Local energies for the spin-3/2 XXZ model on two triangles that share a side

The bonds ⟨ij⟩ are 1–2, 1–3, 2–3, 2–4, 3–4. H = Σ J [Δ SᵢᶻSⱼᶻ − SᵢˣSⱼˣ − SᵢʸSⱼʸ], in the sector whose total Sᶻ is N below its maximum. Enclose the lowest eigenvalue E₀ for
  (a) N = 6; J = 4; Δ = 1
  (b) N = 6; J = 4; Δ = 1/2

Bounds are rounded outwards (lower ones down, upper ones up). Percentages come from the rounded numbers as printed.

(a) Label each site by its number m of steps down from Sᶻ = 3/2, and write each coefficient as ψ times the root of the product of the binomial coefficients C(3, m). No off-diagonal element is positive, so by Perron–Frobenius some ground state is nonnegative and has every symmetry. Up to the site permutations (1 4) and (2 3), and flipping all spins, the amplitudes (with their weights) are ψ₁ on 3300 (4), ψ₂ on 3210 (36), ψ₃ on 3201 (72), ψ₄ on 3111 (108), ψ₅ on 3102 (72), ψ₆ on 3003 (2), ψ₇ on 2301 (36), ψ₈ on 2211 (324), ψ₉ on 2202 (108), ψ₁₀ on 2112 (162). The weight w counts the configurations that share an amplitude, times that product. H is symmetric for the squared norm Σ wψ², and ⟨H⟩ = Σ wψ(Hψ)/Σ wψ². On the amplitudes, H acts as
  (Hψ)₁ = −9ψ₁ − 18ψ₂ − 36ψ₃
  (Hψ)₂ = −2ψ₁ − 9ψ₂ − 12ψ₃ − 24ψ₄
  (Hψ)₃ = −2ψ₁ − 6ψ₂ − 7ψ₃ − 12ψ₄ − 8ψ₅ − 6ψ₇ − 18ψ₈
  (Hψ)₄ = −8ψ₂ − 8ψ₃ − 3ψ₄ − 8ψ₅ − 24ψ₈
  (Hψ)₅ = −8ψ₃ − 12ψ₄ − 19ψ₅ − 2ψ₆ − 12ψ₉ − 18ψ₁₀
  (Hψ)₆ = −72ψ₅ − 27ψ₆
  (Hψ)₇ = −12ψ₃ − 9ψ₇ − 18ψ₈ − 24ψ₉
  (Hψ)₈ = −4ψ₃ − 8ψ₄ − 2ψ₇ − 9ψ₈ − 8ψ₉ − 16ψ₁₀
  (Hψ)₉ = −8ψ₅ − 8ψ₇ − 24ψ₈ − 7ψ₉ − 12ψ₁₀
  (Hψ)₁₀ = −8ψ₅ − 32ψ₈ − 8ψ₉ − 3ψ₁₀
The row sums are −63, −47, −59, −51, −71, −99, −63, −47, −59, −51, so E₀ ≥ −99 (Gershgorin).

For any positive ψ, the lowest level is a weighted average of the entry-by-entry ratios Hψ/ψ, as the overlap of ψ with that nonnegative ground state shows. So the least ratio is a lower bound (Barta), while ⟨H⟩ is an upper bound. ψ = (2, 2, 2, 2, 3, 6, 2, 2, 2, 2) gives Hψ = (−126, −94, −126, −110, −169, −378, −126, −94, −126, −110), with ratios of about −63, −47, −63, −55, −56.33, −63, −63, −47, −63, −55. The least gives E₀ ≥ −63, and ⟨H⟩ = (−1008 − 6768 − 18144 − 23760 − 36504 − 4536 − 9072 − 60912 − 27216 − 35640)/(16 + 144 + 288 + 432 + 648 + 72 + 144 + 1296 + 432 + 648) = −5589/103 ≤ −54.2621.

ψ = (7, 5, 6, 5, 8, 19, 7, 5, 6, 5) gives Hψ = (−369, −251, −342, −287, −460, −1089, −369, −251, −342, −287), with ratios of about −52.71, −50.2, −57, −57.4, −57.5, −57.32, −52.71, −50.2, −57, −57.4. The least gives E₀ ≥ −115/2 = −57.5, and ⟨H⟩ = (−10332 − 45180 − 147744 − 154980 − 264960 − 41382 − 92988 − 406620 − 221616 − 232470)/(196 + 900 + 2592 + 2700 + 4608 + 722 + 1764 + 8100 + 3888 + 4050) ≤ −54.8195.

Hence −57.5 ≤ E₀ ≤ −54.8195, a gap of 9.6% of the trial energy's depth below the best unsymmetrized configuration (at −27). Numerically (uncertified) E₀ ≈ −55.0399, so the lower bound has 92% of the slack.

(b) Now
  (Hψ)₁ = −(9/2)ψ₁ − 18ψ₂ − 36ψ₃
  (Hψ)₂ = −2ψ₁ − (17/2)ψ₂ − 12ψ₃ − 24ψ₄
  (Hψ)₃ = −2ψ₁ − 6ψ₂ − (7/2)ψ₃ − 12ψ₄ − 8ψ₅ − 6ψ₇ − 18ψ₈
  (Hψ)₄ = −8ψ₂ − 8ψ₃ − (3/2)ψ₄ − 8ψ₅ − 24ψ₈
  (Hψ)₅ = −8ψ₃ − 12ψ₄ − (25/2)ψ₅ − 2ψ₆ − 12ψ₉ − 18ψ₁₀
  (Hψ)₆ = −72ψ₅ − (27/2)ψ₆
  (Hψ)₇ = −12ψ₃ − (9/2)ψ₇ − 18ψ₈ − 24ψ₉
  (Hψ)₈ = −4ψ₃ − 8ψ₄ − 2ψ₇ − (17/2)ψ₈ − 8ψ₉ − 16ψ₁₀
  (Hψ)₉ = −8ψ₅ − 8ψ₇ − 24ψ₈ − (7/2)ψ₉ − 12ψ₁₀
  (Hψ)₁₀ = −8ψ₅ − 32ψ₈ − 8ψ₉ − (3/2)ψ₁₀
The row sums are −117/2, −93/2, −111/2, −99/2, −129/2, −171/2, −117/2, −93/2, −111/2, −99/2, so E₀ ≥ −171/2.

ψ = (3, 2, 3, 2, 3, 5, 3, 2, 3, 2) gives Hψ = (−315/2, −107, −261/2, −115, −335/2, −567/2, −315/2, −107, −261/2, −115), with ratios of about −52.5, −53.5, −43.5, −57.5, −55.83, −56.7, −52.5, −53.5, −43.5, −57.5. The least gives E₀ ≥ −115/2 = −57.5, and ⟨H⟩ = (−1890 − 7704 − 28188 − 24840 − 36180 − 2835 − 17010 − 69336 − 42282 − 37260)/(36 + 144 + 648 + 432 + 648 + 50 + 324 + 1296 + 972 + 648) ≤ −51.4669.

ψ = (9, 7, 8, 7, 10, 18, 9, 7, 8, 7) gives Hψ = (−909/2, −683/2, −432, −757/2, −531, −963, −909/2, −683/2, −432, −757/2), with ratios of about −50.5, −48.79, −54, −54.07, −53.1, −53.5, −50.5, −48.79, −54, −54.07. The least gives E₀ ≥ −757/14 ≥ −54.0715, and ⟨H⟩ = (−16362 − 86058 − 248832 − 286146 − 382320 − 34668 − 147258 − 774522 − 373248 − 429219)/(324 + 1764 + 4608 + 5292 + 7200 + 648 + 2916 + 15876 + 6912 + 7938) ≤ −51.9584.

Hence −54.0715 ≤ E₀ ≤ −51.9584, a gap of 5.5% of the trial energy's depth below the best unsymmetrized configuration (at −27/2). Numerically E₀ ≈ −52.0542, so the lower bound has 95% of the slack.